Is there a gap in a qutrit chain with the moves 01 ↔ 02, 10 ↔ 20 and 11 ↔ 22?

Each site of an infinite chain has the states |0⟩, |1⟩, |2⟩, and H = Σhᵢ, where hᵢ acts on 2 consecutive sites as P₁ + P₂ + P₃ + P₄, with orthogonal projectors on
P₁: 3|01⟩ − 2|02⟩
P₂: |10⟩ − 3|20⟩
P₃: |11⟩ − 2|22⟩
P₄: |12⟩
Bound Δ, the infimum of the positive spectrum over all finite defects and domain walls between zero-energy states.

All bounds are rounded outwards (lower ones down, upper ones up). The percentage width comes from the printed bounds, as does the percentage after “at least”, which is rounded down.

The moves conserve the count N(1) + N(2). Up to period 3, the repeating pattern on which no term acts is 0.

Upper bounds. H maps a finite defect in such patterns only to other shapes and positions of it, and any positive level among these is at least Δ. A search of hundreds of defects for low levels gave these examples:
- …000 101 000…, …000 201 000…, …000 102 000… and …000 202 000… form a closed class, which stays in place. On it 130H = [[206,−99,−99,0], [−99,260,0,−99], [−99,0,260,−99], [0,−99,−99,314]]. Here the lowest level is (130 − 9√130)/65 ≤ 0.4213.
- …000 1 000… and …000 2 000… form a closed class, which stays in place. On it 130H = [[103,−99], [−99,157]]. Here the lowest level is (130 − 9√130)/130 ≤ 0.2107.
- …000 11 000…, …000 21 000…, …000 22 000… and …000 12 000… form a closed class, which stays in place. On it 130H = [[129,−60,−52,−39], [−60,53,−39,0], [−52,−39,261,−60], [−39,0,−60,337]]. Here the lowest level is at most 0.0185731.

On 3 sites, h₁+h₂ splits the strings on which it acts into connected classes:
001 002 (and 1 more with this spectrum): [[9,−6], [−6,4]]/13, eigenvalues 0, 1
010 020: [[103,−99], [−99,157]]/130, characteristic polynomial 130x² − 260x + 49, eigenvalues 0.211, 1.79
011 012 021 022: [[58,0,−30,−26], [0,110,0,−30], [−30,0,20,0], [−26,−30,0,72]]/65, characteristic polynomial 845x⁴ − 3380x³ + 4160x² − 1560x + 16, eigenvalues 0.0106, 0.687, 1.31, 1.99
101 102 201 202: [[103,−60,−39,0], [−60,53,0,−39], [−39,0,207,−60], [0,−39,−60,157]]/130, eigenvalues 0, 1 (×2), 2
110 120 210 220: [[3,−3,0,−4], [−3,19,0,0], [0,0,1,−3], [−4,0,−3,17]]/10, characteristic polynomial 125x⁴ − 500x³ + 545x² − 90x + 1, eigenvalues 0.0120, 0.185, 1.81, 1.99
111 122 221 (and 1 more with this spectrum): [[2,−2,−2], [−2,9,0], [−2,0,4]]/5, characteristic polynomial (x − 1)(25x² − 50x + 4), eigenvalues (5 − √21)/5, 1, (5 + √21)/5
121 (and 1 more with this spectrum): 1

Lower bounds. Let εₘ be the least nonzero level of m consecutive terms with open ends. Terms more than 1 apart commute, so their products are ≥ 0, and ‖h‖ ≤ 1. Squaring the block and adding its translates, as Knabe did, then gives Δ ≥ (mεₘ − 1)/(m − 1), which no length below makes positive. More flexibly, a semidefinite program makes Σᵢⱼhᵢhⱼ/(m − |i − j|) − γΣhᵢ/m + Y⊗1 − 1⊗Y ≥ 0 on the block, where Y acts on the excited states of m − 1 terms, within each class of strings that they connect. Over all translates Y cancels and only distant products are missing, so H² ≥ γH and Δ ≥ γ.
m | largest matrix | εₘ ≥ | in the class of | unknowns in Y | γ | seconds
2 | 4 | 0.0105 | 011 | 4 | fails (≈ −0.83) | 0.02
3 | 8 | 0.0105 | 0011 | 45 | 0.0185730 | 0.06
4 | 16 | 0.0105 | 00011 | – | not run | 0.02
5 | 32 | 0.0105 | 000011 | – | not run | 0.05
6 | 64 | 0.0105 | 0000011 | – | not run | 0.1
7 | 128 | 0.0105 | 00000011 | – | not run | 0.4

What mattered at m = 3. Each version of that inequality is limited by a worst block state (uncertified), whose products at distance 0, 1, … add up to about the best γ, in units of its energy. With Y = 0 it has ≈0, 50, 50% of its energy on successive terms (averaged over degenerate states), whereas Y forces equal shares.
version | % of its energy in the leading parts of h | products by distance | γ
Y = 0 | P₁: 50, P₄: 34, P₃: 16 | 1.000, −1.484, ≈0 | none
no products beyond distance 1 | P₄: 50, P₂: 29, P₁: 21, the rest: <1 | 1.000, −1.267 | none
full | P₄: 60, P₂: 24, P₁: 16, the rest: <1 | 1.0000, −1.1847, 0.2032 | 0.0185730

So 0.0185730 ≤ Δ ≤ 0.0185731, a width of under 0.001% of the upper bound. The level ε₇ ≤ 0.0106, with ≈0, ≈0, ≈0, ≈0, ≈0, 50, 50% of its energy on successive terms (averaged over its degenerate states), lies at least 42% below Δ: the ends put it inside the bulk gap.